# Decoupling the two spins with squares of Cholesky vectors: one C–C π bond and one C–N σ bond of the molecule C#CN=O

The molecule C₂HNO (SMILES C#CN=O, with its heavy atoms numbered from the left). Bond lengths in Å: C1–C2 1.22; C2–N 1.31. We keep 4 electrons in 4 localized RHF/cc-pVDZ orbitals, and freeze the other 24. Filled in the mean field: 1 = σ(C2–N), 2 = π(C1–C2). Empty: 3 = σ*(C2–N), 4 = π*(C1–C2). The exchange integrals (pq|pq) listed below are rounded up, to keep the repulsion positive.

H = Σ h_pq E_pq + ½ Σ (pq|rs) (E_pq E_rs − δ_qr E_ps), where E_pq = a†_p↑ a_q↑ + a†_p↓ a_q↓. It is defined by these rounded integrals, in millihartree, with h_pq = h_qp and (pq|rs) = (qp|rs) = (rs|pq). Any others are zero.
h11 = −2642, h22 = −1649, h33 = −1298, h44 = −1375, h12 = 27, h13 = −63, h14 = −24, h23 = −2, h24 = 223, h34 = 54
(11|11) = 829, (11|22) = 363, (11|33) = 741, (11|44) = 433, (22|22) = 483, (22|33) = 372, (22|44) = 481, (33|33) = 721, (33|44) = 442, (44|44) = 514
(12|12) = 15, (13|13) = 169, (14|14) = 25, (23|23) = 15, (24|24) = 133, (34|34) = 33
(11|12) = −7, (11|13) = −52, (11|14) = 19, (11|23) = 10, (11|24) = −124, (11|34) = 12, (22|13) = 64, (22|23) = −10, (22|24) = 7, (22|34) = 12, (33|12) = −7, (33|13) = −45, (33|14) = 16, (33|23) = 7, (33|24) = −121, (33|34) = 13, (44|13) = 72, (44|14) = 2, (44|23) = −6, (44|24) = −23, (44|34) = 13
(12|13) = 9, (12|14) = −17, (12|23) = 12, (12|24) = −5, (12|34) = −20, (13|14) = −3, (13|23) = −5, (13|24) = −32, (13|34) = 5, (14|23) = −16, (14|34) = 25, (23|24) = −3, (23|34) = −19

Proved bounds are rounded outwards, and the gaps between them come from the printed numbers. Means, estimates and other approximate numbers below are rounded one at a time, so a list of them can miss its exact total in the last digit, and one that shows as zero may just be small. The bounds and gains that are used to compare choices come from unrounded coefficients, so a proof with rounded ones can differ from them. Choices that are combined are tuned again together, so their gains do not simply add.

The aim is to bound the lowest energy E of 4 electrons from below. Every level has a state with two electrons of each spin. One spin then has 6 states, against 36 for both together. So the plan is to pay for the repulsion between opposite spins with squares, and to solve what is left for each spin exactly.

## A trial state

H is small enough to diagonalize numerically, so we use the ground state and its energy to choose a short trial state, allowing up to seven configurations and 26 determinants in all. For an upper bound, mix these configurations, where |20↑↓⟩ means a†_1↑ a†_1↓ a†_3↑ a†_4↓ acting on the vacuum, and so on:
φ1 = |2200⟩
φ2 = |2002⟩
φ3 = |0220⟩
φ4 = |↑↓↑↓⟩ − |↑↓↓↑⟩ − |↓↑↑↓⟩ + |↓↑↓↑⟩
φ5 = |20↑↓⟩ − |20↓↑⟩
φ6 = |0022⟩
The determinant |2200⟩ has the energy −2·2642 − 2·1649 + 829 + 483 + 4·363 − 2·15 = −5848. By the Slater–Condon rules, the lower triangle of ⟨φi|H + 5848|φj⟩ is
φ1: 0
φ2: 133, 839
φ3: 169, 0, 2616
φ4: 96, −16, −16, 6372
φ5: −6, 188, 0, 62, 2698
φ6: 0, 169, 133, 96, 6, 3439
Take ψ = 200 φ1 − 32 φ2 − 13 φ3 − 3 φ4 + 3 φ5 + 2 φ6. Then ⟨ψ|H + 5848|ψ⟩ = −1378134 and ⟨ψ|ψ⟩ = 41251, so E ≤ −5848 − 1378134/41251 ≤ −5881.4.

## The repulsion between the spins

For one spin, let δn1 be the occupation of orbital 1 less its value in φ1, let T12 = a†_1 a_2 + a†_2 a_1, and so on, and let X_pq be δn_p for p = q and T_pq for p < q. Then
H = −2038 + H↑ + H↓ + C, with C = Σ (pq|rs) X_pq↑ X_rs↓.
Here H↑ has all the terms that act only on up electrons, along with the mean field of the down electrons in φ1, and likewise H↓. Eliminate δn4, since the δn add up to zero, and factorize C by Cholesky's method, each time taking the largest remaining diagonal element among the T that excite φ1. With the vectors rounded, and their weights lowered to keep the rest positive,
C = 167 L1↑ L1↓ + 126 L2↑ L2↓ + 24 L3↑ L3↓ + 4 L4↑ L4↓ + C′
L1 = T13 − 0.73 δn1 − 0.05 δn2 − 0.69 δn3 + 0.05 T12 − 0.02 T14 − 0.03 T23 − 0.19 T24 + 0.03 T34
L2 = T24 − 0.98 δn1 + 0.22 δn2 − 0.94 δn3 − 0.03 T12 − 0.03 T23 + 0.01 T34
L3 = T14 + 0.58 δn1 − 0.09 δn2 + 0.47 δn3 − 0.68 T12 + 0.01 T13 − 0.65 T23 − 0.03 T24 + 1.01 T34
L4 = T23 + 3.85 δn1 − 1.05 δn2 + 2.9 δn3 + 0.33 T12 + 0.04 T13 − 0.11 T14 − 0.14 T24 − 0.66 T34
Exact elimination shows that the matrix of C′ is positive too, so C′ is a sum of more such terms.

## The plain squares

The square (L↑ + L↓)² shows that L↑ L↓ ≥ −½ L↑² − ½ L↓². Using this for every term cancels the repulsion within each spin too, and leaves each spin the one-electron operator
F = −2076 − 777 δn1 − 280 δn2 + 459 δn3 + 100.5 δn4 + 19 T12 − 9 T13 + 3.5 T14 − 5 T23 + 15 T24 + 92 T34
Its lowest eigenvalue, rounded down and checked in exact arithmetic, gives Onsager's bound, E ≥ −2038 − 2·2076.8 = −6191.6, which is about 310.2 below the upper bound. In φ1, each T_ia from a filled to an empty orbital has ⟨T_ia²⟩ = 1, so these squares have the mean Σ (ia|ia) = 169 + 25 + 15 + 133 = 342.

## Squares that nearly vanish

Let A be the anti-Hermitian partner of L, with a†_i a_a − a†_a a_i in place of each such T_ia, and no other terms. Then L + A annihilates φ1. For any w > 0 and any y,
w |L↑ + y A↑ + L↓/4w|² = ½ L↑ L↓ + w |L↑ + y A↑|² + L↓²/16w,
where |B|² = B†B, and the same square with the spins exchanged pays for the other half. The plain square has w = ¼ and y = 0. With y near 1, a larger w lowers φ1 less, but lowers the state that L excites more. Suppose that L has the weight K, and that the state excited by its first T lies Δ above φ1 in F. If nothing else mattered, the best values would be w = √(Δ² + K²)/4K and y = Δ/√(Δ² + K²), and would raise the bound by K + Δ − √(Δ² + K²).

That estimate takes each vector alone, and ignores all other states and terms. The last column is what each really adds to those above it, with every w and y tuned (computed, not proved).

| vector | K | Δ | estimated w | estimated gain | computed gain |
| --- | --- | --- | --- | --- | --- |
| L1 | 167 | 1236 | 1.9 | 155.8 | 154.5 |
| L2 | 126 | 380.5 | 0.8 | 105.7 | 94.4 |
| L3 | 24 | 877.5 | 9.1 | 23.7 | 28.8 |
| L4 | 4 | 739 | 46.2 | 4.0 | 6.0 |

Treat L1, L2, L3 and L4, and keep the plain squares for the rest. Each spin is then left with the matrix F − Σ K (w |L + y A|² + L²/16w − ½ L²). Rounding can spoil the best w and y, so for a proof we tune them three times, with different safety margins, and keep the best rounded set.
Tuning gives (w, y) = (1.18, 0.97) for L1, (w, y) = (0.53, 0.93) for L2, (w, y) = (1.26, 1.04) for L3 and (w, y) = (0.97, 1.37) for L4. With one spin's occupations written in a row, the diagonal elements of its matrix are then about
1100: −1934, 1010: −1541, 0110: −1512, 1001: −1881, 0101: −1460, 0011: −1562
Its lowest eigenvector has a weight of about 0.93 on the mean field, and its lowest eigenvalue is at least −1935. So E ≥ −2038 − 2·1935 = −5908.

The lower bound is at most 26.6 below the upper bound. Evaluating each nonnegative part in ψ shows where that slack lies.

| part | slack |
| --- | --- |
| the squares for L1 | 3.7 |
| the squares for L2 | 4.0 |
| the squares for L3 | 4.5 |
| the squares for L4 | 2.3 |
| the plain squares for the rest of C | 5.8 |
| each spin's matrix, above its lowest eigenvalue | 6.3 |

We also tried measuring each X in the squares from a new centre, found by a numerical search. A proof with the new centres raises the bound by only about 3.4, so keep the simpler one.

## Result

So −5908.0 ≤ E ≤ −5881.4 is proved for this Hamiltonian. The window is 26.6 millihartree wide, against the 33.4 by which the upper bound lies below the mean-field determinant. Diagonalizing in floating point gives E ≈ −5882.0, which isn't part of the proof.

# The same method for 4 electrons in 4 orbitals of the molecule C#CN=O with its C2–N bond stretched to 2.10 Å

The molecule C₂HNO (SMILES C#CN=O, with its heavy atoms numbered from the left), with its C2–N bond stretched from 1.31 to 2.10 Å. Bond lengths in Å: C1–C2 1.22; N–O 1.21. We keep 4 electrons in 4 localized RHF/cc-pVDZ orbitals, and freeze the other 24. Filled in the mean field: 1 = σ(C2–N), 2 = π(C1–C2). Empty: 3 = σ*(C2–N–O), 4 = π*(C1–C2). The exchange integrals (pq|pq) listed below are rounded up, to keep the repulsion positive.

H = Σ h_pq E_pq + ½ Σ (pq|rs) (E_pq E_rs − δ_qr E_ps), where E_pq = a†_p↑ a_q↑ + a†_p↓ a_q↓. It is defined by these rounded integrals, in millihartree, with h_pq = h_qp and (pq|rs) = (qp|rs) = (rs|pq). Any others are zero.
h11 = −1725, h22 = −1498, h33 = −1289, h44 = −1195, h12 = 5, h13 = −210, h14 = −5, h23 = 11, h24 = 177, h34 = −1
(11|11) = 531, (11|22) = 325, (11|33) = 490, (11|44) = 361, (22|22) = 474, (22|33) = 279, (22|44) = 480, (33|33) = 535, (33|44) = 306, (44|44) = 516
(12|12) = 18, (13|13) = 163, (14|14) = 31, (23|23) = 11, (24|24) = 135, (34|34) = 19
(11|12) = −5, (11|13) = 36, (11|14) = 4, (11|23) = 7, (11|24) = −100, (11|34) = 10, (22|12) = 8, (22|13) = 92, (22|23) = −14, (22|24) = 2, (22|34) = 3, (33|12) = −12, (33|13) = −56, (33|14) = 7, (33|23) = 12, (33|24) = −77, (33|34) = 10, (44|12) = 7, (44|13) = 110, (44|14) = 1, (44|23) = −13, (44|24) = −6, (44|34) = 5
(12|13) = 12, (12|14) = −21, (12|23) = 10, (12|24) = −2, (12|34) = −16, (13|14) = −2, (13|23) = −11, (13|24) = −41, (13|34) = 2, (14|23) = −14, (14|24) = 3, (14|34) = 23, (23|24) = −3, (23|34) = −11, (24|34) = −7

The aim is to bound the lowest energy E of 4 electrons from below. Every level has a state with two electrons of each spin. One spin then has 6 states, against 36 for both together.

## A trial state

H is small enough to diagonalize numerically, so we use the ground state and its energy to choose a short trial state, allowing up to seven configurations and 26 determinants in all. For an upper bound, mix these configurations, where |↑2↓0⟩ means a†_1↑ a†_2↑ a†_2↓ a†_3↓ acting on the vacuum, and so on:
φ1 = |2200⟩
φ2 = |0220⟩
φ3 = |2002⟩
φ4 = |↑↓↑↓⟩ − |↑↓↓↑⟩ − |↓↑↑↓⟩ + |↓↑↓↑⟩
φ5 = |0022⟩
φ6 = |↑2↓0⟩ − |↓2↑0⟩
φ7 = |0202⟩
The determinant |2200⟩ has the energy −2·1725 − 2·1498 + 531 + 474 + 4·325 − 2·18 = −4177. By the Slater–Condon rules, the lower triangle of ⟨φi|H + 4177|φj⟩ is
φ1: 0
φ2: 163, 706
φ3: 135, 0, 766
φ4: 110, 18, 18, 2312
φ5: 0, 135, 163, 110, 1446
φ6: 0, −184, 0, −66, 0, 946
φ7: 31, 19, 18, −36, 11, 46, 1431
Take ψ = 50 φ1 − 11 φ2 − 8 φ3 − 2 φ4 + 2 φ5 − 2 φ6 − φ7. Then ⟨ψ|H + 4177|ψ⟩ = −176293 and ⟨ψ|ψ⟩ = 2714, so E ≤ −4177 − 176293/2714 ≤ −4241.9.

## The repulsion between the spins

For one spin, let δn1 be the occupation of orbital 1 less its value in φ1, let T12 = a†_1 a_2 + a†_2 a_1, and so on, and let X_pq be δn_p for p = q and T_pq for p < q. Then
H = −1655 + H↑ + H↓ + C, with C = Σ (pq|rs) X_pq↑ X_rs↓.
Eliminate δn4, since the δn add up to zero, and factorize C by Cholesky's method, each time taking the largest remaining diagonal element among the T that excite φ1. With the vectors rounded, and their weights lowered to keep the rest positive,
C = 161 L1↑ L1↓ + 123 L2↑ L2↓ + 30 L3↑ L3↓ + 3 L4↑ L4↓ + C′
L1 = T13 − 0.45 δn1 − 0.11 δn2 − 1.02 δn3 + 0.07 T12 − 0.01 T14 − 0.07 T23 − 0.25 T24 + 0.01 T34
L2 = T24 − 0.9 δn1 + 0.03 δn2 − 0.9 δn3 + 0.01 T12 − 0.01 T13 + 0.02 T14 − 0.05 T23 − 0.05 T34
L3 = T14 + 0.15 δn1 − 0.04 δn2 + 0.21 δn3 − 0.68 T12 − 0.01 T13 − 0.45 T23 + 0.75 T34
L4 = T23 + 2.98 δn1 − 0.68 δn2 + 2.82 δn3 + 0.44 T12 + 0.02 T13 − 0.13 T14 + 0.09 T24 − 0.28 T34
Exact elimination shows that the matrix of C′ is positive too, so C′ is a sum of more such terms.

## The plain squares

The square (L↑ + L↓)² shows that L↑ L↓ ≥ −½ L↑² − ½ L↓². Using this for every term cancels the repulsion within each spin too, and leaves each spin the one-electron operator
F = −1431 − 384.5 δn1 − 219 δn2 − 115 δn3 + 136.5 δn4 + 13.5 T12 + 39.5 T13 + 0.5 T14 − 4.5 T23 − T24 + 20 T34
Its lowest eigenvalue, rounded down and checked in exact arithmetic, gives Onsager's bound, E ≥ −1655 − 2·1436.8 = −4528.6, which is about 286.7 below the upper bound. In φ1, each T_ia from a filled to an empty orbital has ⟨T_ia²⟩ = 1, so these squares have the mean Σ (ia|ia) = 163 + 31 + 11 + 135 = 340.

## Squares that nearly vanish

The last column is what each really adds to those above it, with every w and y tuned (computed, not proved).

| vector | K | Δ | estimated w | estimated gain | computed gain |
| --- | --- | --- | --- | --- | --- |
| L1 | 161 | 269.5 | 0.5 | 116.6 | 117.8 |
| L2 | 123 | 355.5 | 0.8 | 102.3 | 68.8 |
| L3 | 30 | 521 | 4.3 | 29.1 | 11.8 |
| L4 | 3 | 104 | 8.7 | 3.0 | 4.0 |

Treat L1, L2, L3 and L4, and keep the plain squares for the rest.
Tuning gives (w, y) = (0.33, 0.92) for L1, (w, y) = (0.32, 0.91) for L2, (w, y) = (0.32, 0.75) for L3 and (w, y) = (0.27, 1.37) for L4. With one spin's occupations written in a row, the diagonal elements of its matrix are then about
1100: −1330, 1010: −1332, 0110: −1269, 1001: −1142, 0101: −930, 0011: −1097
Its lowest eigenvector has a weight of about 0.00 on the mean field, and its lowest eigenvalue is at least −1336. So E ≥ −1655 − 2·1336 = −4327.

The lower bound is at most 85.1 below the upper bound.

| part | slack |
| --- | --- |
| the squares for L1 | 17.5 |
| the squares for L2 | 18.0 |
| the squares for L3 | 12.1 |
| the squares for L4 | 1.6 |
| the plain squares for the rest of C | 9.2 |
| each spin's matrix, above its lowest eigenvalue | 26.7 |

## Recentring

Each spin can now move away from the mean field without paying for the repulsion between the two spins' displacements. To make it pay, measure each X from a new centre x. Then
C = Σ (pq|rs) [(X↑ − x)_pq (X↓ − x)_rs + x_pq (X↑ + X↓ − x)_rs].
Treat the first term as before, with the same A, and give each spin its own linear term and half of the constant. The best centres are the means of the X in the lowest state, or mixture of states, that results.

In the present eigenvector, the largest means are about −0.98 for δn2, 0.98 for δn3 and −0.27 for T34. A numerical search leads to the centres −0.05 for δn1, −0.13 for δn2, 0.15 for δn3, 0.03 for δn4, −0.15 for T12, 0.08 for T13, −0.02 for T14, 0.05 for T24 and −0.12 for T34.
Tuning gives (w, y) = (0.44, 0.82) for L1, (w, y) = (0.52, 0.91) for L2, (w, y) = (0.62, 1.06) for L3 and (w, y) = (0.28, 0.62) for L4. With one spin's occupations written in a row, the diagonal elements of its matrix are then about
1100: −1314, 1010: −1292, 0110: −1287, 1001: −1222, 0101: −1053, 0011: −1247
Its lowest eigenvector has a weight of about 0.99 on the mean field, and its lowest eigenvalue is at least −1314.8. So E ≥ −1655 − 2·1314.8 = −4284.6.

The lower bound is at most 42.7 below the upper bound.

| part | slack |
| --- | --- |
| the squares for L1 | 7.7 |
| the squares for L2 | 5.2 |
| the squares for L3 | 5.9 |
| the squares for L4 | 2.3 |
| the plain squares for the rest of C | 12.9 |
| each spin's matrix, above its lowest eigenvalue | 8.6 |
| rounding of the total and of the rows above | 0.1 |

## Result

So −4284.6 ≤ E ≤ −4241.9 is proved for this Hamiltonian. The window is 42.7 millihartree wide, against the 64.9 by which the upper bound lies below the mean-field determinant. Diagonalizing in floating point gives E ≈ −4243.3, which isn't part of the proof.

# The same method for 4 electrons in 4 orbitals of the molecule C#CN=O with its C2–N bond stretched to 3.05 Å

The molecule C₂HNO (SMILES C#CN=O, with its heavy atoms numbered from the left), with its C2–N bond stretched from 1.31 to 3.05 Å. Bond lengths in Å: C1–C2 1.22; N–O 1.21. We keep 4 electrons in 4 localized RHF/cc-pVDZ orbitals, and freeze the other 24. Filled in the mean field: 1 = σ(C2–N), 2 = π(C1–C2). Empty: 3 = σ*(C2–N–O), 4 = π*(C1–C2). The exchange integrals (pq|pq) listed below are rounded up, to keep the repulsion positive.

H = Σ h_pq E_pq + ½ Σ (pq|rs) (E_pq E_rs − δ_qr E_ps), where E_pq = a†_p↑ a_q↑ + a†_p↓ a_q↓. It is defined by these rounded integrals, in millihartree, with h_pq = h_qp and (pq|rs) = (qp|rs) = (rs|pq). Any others are zero.
h11 = −1504, h22 = −1421, h33 = −1058, h44 = −1134, h12 = −19, h13 = −276, h14 = 10, h23 = 47, h24 = 168, h34 = −11
(11|11) = 468, (11|22) = 324, (11|33) = 350, (11|44) = 367, (22|22) = 462, (22|33) = 212, (22|44) = 473, (33|33) = 476, (33|44) = 227, (44|44) = 515
(12|12) = 25, (13|13) = 140, (14|14) = 41, (23|23) = 13, (24|24) = 131, (34|34) = 13
(11|13) = 95, (11|14) = −8, (11|23) = −2, (11|24) = −101, (11|34) = 9, (22|12) = 20, (22|13) = 93, (22|23) = −29, (22|24) = 6, (22|34) = −1, (33|12) = −23, (33|13) = −80, (33|14) = 2, (33|23) = 28, (33|24) = −47, (33|34) = 9, (44|12) = 21, (44|13) = 118, (44|14) = −2, (44|23) = −30, (44|24) = −9
(12|13) = 14, (12|14) = −28, (12|23) = 4, (12|24) = 3, (12|34) = −15, (13|14) = −2, (13|23) = −26, (13|24) = −43, (13|34) = 3, (14|23) = −12, (14|24) = 10, (14|34) = 20, (23|24) = −2, (23|34) = −6, (24|34) = −12

The aim is to bound the lowest energy E of 4 electrons from below. Every level has a state with two electrons of each spin. One spin then has 6 states, against 36 for both together.

## A trial state

H is small enough to diagonalize numerically, so we use the ground state and its energy to choose a short trial state, allowing up to seven configurations and 26 determinants in all. For an upper bound, mix these configurations, where |↑2↓0⟩ means a†_1↑ a†_2↑ a†_2↓ a†_3↓ acting on the vacuum, and so on:
φ1 = |2200⟩
φ2 = |0220⟩
φ3 = |↑2↓0⟩ − |↓2↑0⟩
φ4 = |2002⟩
φ5 = |↑↓↑↓⟩ − |↑↓↓↑⟩ − |↓↑↑↓⟩ + |↓↑↓↑⟩
φ6 = |0022⟩
φ7 = |↑↓20⟩ − |↓↑20⟩
The determinant |2200⟩ has the energy −2·1504 − 2·1421 + 468 + 462 + 4·324 − 2·25 = −3674. By the Slater–Condon rules, the lower triangle of ⟨φi|H + 3674|φj⟩ is
φ1: 0
φ2: 140, 476
φ3: 2, −348, 512
φ4: 131, 0, 0, 767
φ5: 110, 26, −152, 26, 1542
φ6: 0, 131, 0, 140, 110, 1163
φ7: 52, −38, −32, 0, 32, 20, 858
Take ψ = 100 φ1 − 40 φ2 − 22 φ3 − 16 φ4 − 7 φ5 + 7 φ6 − 7 φ7. Then ⟨ψ|H + 3674|ψ⟩ = −1178825 and ⟨ψ|ψ⟩ = 13167, so E ≤ −3674 − 1178825/13167 ≤ −3763.5.

## The repulsion between the spins

For one spin, let δn1 be the occupation of orbital 1 less its value in φ1, let T12 = a†_1 a_2 + a†_2 a_1, and so on, and let X_pq be δn_p for p = q and T_pq for p < q. Then
H = −1578 + H↑ + H↓ + C, with C = Σ (pq|rs) X_pq↑ X_rs↓.
Eliminate δn4, since the δn add up to zero, and factorize C by Cholesky's method, each time taking the largest remaining diagonal element among the T that excite φ1. With the vectors rounded, and their weights lowered to keep the rest positive,
C = 138 L1↑ L1↓ + 116 L2↑ L2↓ + 39 L3↑ L3↓ + 3 L4↑ L4↓ + C′
L1 = T13 − 0.16 δn1 − 0.18 δn2 − 1.41 δn3 + 0.1 T12 − 0.01 T14 − 0.19 T23 − 0.31 T24 + 0.02 T34
L2 = T24 − 0.84 δn1 + 0.06 δn2 − 0.84 δn3 + 0.06 T12 + 0.08 T14 − 0.09 T23 − 0.09 T34
L3 = T14 + 0.04 δn1 + 0.03 δn2 + 0.24 δn3 − 0.71 T12 − 0.02 T13 − 0.28 T23 + 0.01 T24 + 0.52 T34
L4 = T23 + 3.85 δn1 − 0.69 δn2 + 3.7 δn3 − 0.13 T12 − 0.13 T14 + 0.1 T24 − 0.18 T34
Exact elimination shows that the matrix of C′ is positive too, so C′ is a sum of more such terms.

## The plain squares

The square (L↑ + L↓)² shows that L↑ L↓ ≥ −½ L↑² − ½ L↓². Using this for every term cancels the repulsion within each spin too, and leaves each spin the one-electron operator
F = −1210.5 − 257 δn1 − 164.5 δn2 − 255 δn3 + 196 δn4 + 19 T12 + 80.5 T13 − 4 T14 − 15.5 T23 − 3.5 T24 + 2.5 T34
Its lowest eigenvalue, rounded down and checked in exact arithmetic, gives Onsager's bound, E ≥ −1578 − 2·1304.8 = −4187.6, which is about 424.1 below the upper bound. In φ1, each T_ia from a filled to an empty orbital has ⟨T_ia²⟩ = 1, so these squares have the mean Σ (ia|ia) = 140 + 41 + 13 + 131 = 325.

## Squares that nearly vanish

The last column is what each really adds to those above it, with every w and y tuned (computed, not proved).

| vector | K | Δ | estimated w | estimated gain | computed gain |
| --- | --- | --- | --- | --- | --- |
| L1 | 138 | 2 | 0.3 | 2.0 | 0.1 |
| L2 | 116 | 360.5 | 0.8 | 97.8 | 0.0 |
| L3 | 39 | 453 | 2.9 | 37.3 | 16.3 |
| L4 | 3 | −90.5 | no room | no room | 1.1 |

Treat L3, and keep the plain squares for the rest.
Tuning gives (w, y) = (0.31, 0.83) for L3. With one spin's occupations written in a row, the diagonal elements of its matrix are then about
1100: −1198, 1010: −1292, 0110: −1209, 1001: −850, 0101: −786, 0011: −879
Its lowest eigenvector has a weight of about 0.01 on the mean field, and its lowest eigenvalue is at least −1297.1. So E ≥ −1578 − 2·1297.1 = −4172.2.

The lower bound is at most 408.7 below the upper bound.

| part | slack |
| --- | --- |
| the squares for L3 | 13.1 |
| the plain squares for the rest of C | 212.4 |
| each spin's matrix, above its lowest eigenvalue | 183.2 |

## Recentring

Each spin can now move away from the mean field without paying for the repulsion between the two spins' displacements. To make it pay, measure each X from a new centre x.

In the present eigenvector, the largest means are about −0.89 for δn2, 0.99 for δn3 and −0.59 for T12. With every vector treated, and the centres tuned to suit, going back to the plain square would lose about 65.9 for L1, 81.7 for L2 and 1.7 for L4 (computed, not proved). So treat L1 and L2 too. For that choice, a numerical search leads to the centres −0.1 for δn1, −0.31 for δn2, 0.4 for δn3, 0.01 for δn4, 0.22 for T12, 0.15 for T13, −0.02 for T14, −0.78 for T23, 0.1 for T24 and −0.09 for T34.
Tuning gives (w, y) = (0.27, 0.52) for L1, (w, y) = (0.47, 0.95) for L2 and (w, y) = (0.37, 0.86) for L3. With one spin's occupations written in a row, the diagonal elements of its matrix are then about
1100: −1141, 1010: −1140, 0110: −1142, 1001: −1008, 0101: −912, 0011: −1035
Its lowest eigenvector has a weight of about 0.03 on the mean field, and its lowest eigenvalue is at least −1144. So E ≥ −1578 − 2·1144 = −3866.

The lower bound is at most 102.5 below the upper bound.

| part | slack |
| --- | --- |
| the squares for L1 | 34.4 |
| the squares for L2 | 10.0 |
| the squares for L3 | 11.6 |
| the plain squares for the rest of C | 33.6 |
| each spin's matrix, above its lowest eigenvalue | 12.9 |

## Result

So −3866.0 ≤ E ≤ −3763.5 is proved for this Hamiltonian. The window is 102.5 millihartree wide, against the 89.5 by which the upper bound lies below the mean-field determinant. Diagonalizing in floating point gives E ≈ −3770.9, which isn't part of the proof.